The mixture A₁₀B in a three-dimensional trap, with Gaussian forces

Ten bosons A of mass 2 and one particle B of mass 1 move in ℝ³, each with p²/2m + ½mx² (ħ = ω = 1). A pair at distance r has V = 0.2 exp(−r²) for AA and V = −0.8 exp(−r²) for AB. E is the ground-state energy.

Bounds, including those on the pairs' levels, are rounded outwards (lower ones down, upper ones up). The gap and percentages come from the printed numbers.

The total mass is 20 + 1 = 21. Post's identity makes H − 3/2 a sum of pair terms ½wp² + ½kr² + V, with k = mm′/21 and w = (m + m′)²/(21mm′). Bazley's projection certifies their levels.
pair | number | k | w | √(wk) | first order | level ≥
AA | 45 | 4/21 | 4/21 | 0.19048 | 0.2857 + 0.0707 | 0.3505
AB | 10 | 2/21 | 3/14 | 0.14286 | 0.2143 − 0.2024 | −0.0907
So E ≥ 1.5 + 45 × 0.3505 − 10 × 0.0907 = 16.3655.

The internal kinetic energy of A₁₀ can be reshared, since any normalized mix of pᵢ − P/N, pⱼ − P′/N′ and two species' relative momentum is conjugate to r, with P and P′ their total momenta. A share s from N bosons of total mass M gives like pairs w = 4s/M, and n unlike pairs √w = Σ√(s(N − 1)²/Mn) + √((M + M′)²/21MM′n). A gives 0.78 (was 20/21) to AA and 0.22 (was 1/21) to AB (0.25 s to optimize).
pair | w, rounded down | √(wk) | first order | level ≥
AA | 0.78 × 1/5 ≥ 0.15600 | 0.1724 | 0.2586 + 0.0761 | 0.3279
AB | [√(0.22 × 81/200) + √(21/200)]² ≥ 0.38754 | 0.1921 | 0.2882 − 0.1526 | 0.0693
Now E ≥ 1.5 + 45 × 0.3279 + 10 × 0.0693 = 16.9485.

From above take exp(−½Σar²), with a = 0.16 for AA and 0.19 for AB. A pair has ⟨r²⟩ = (3/2)R and ⟨exp(−r²)⟩ = (1 + R)^(−3/2), where R is its resistance in a network of conductances a. Modes within A have stiffness 10 × 0.16 + 1 × 0.19 = 1.79. Energies are rounded up.
pair | R | (3/4)a(1/m + 1/m′) | (3/4)kR | ⟨V⟩ | all such pairs
AA | 2/1.79 ≈ 1.1173 | 0.12000 | 0.15962 | 0.06492 | 15.50430
AB | (9/10)/1.79 + 1/1.900 ≈ 1.02911 | 0.21375 | 0.07351 | −0.27677 | 0.10490
With the centre of mass, E ≤ 17.1092.

So 16.9485 ≤ E ≤ 17.1092. The gap 0.1607 is 2.8% of the trial state's Σ|⟨V⟩| = 5.69, and resharing closed 78% of Post's. Gaussians of the unrounded widths overshoot the reshared levels by totals of 0.0610 for AA and 0.0987 for AB, leaving 0.0010 for the trial state's extra kinetic energy and rounding. Repulsion wins, as E is above the free 16.5.

Changing only AB gives:
V for AB | A's share to AB | Post | reshared | upper
0.8 exp(−r²) | 0.035 | 20.668 | 20.673 | 21.007
−0.4 exp(−r²) | 0.13 | 18.137 | 18.302 | 18.400
−1.6 exp(−r²) | 0.39 | 11.840 | 13.794 | 14.058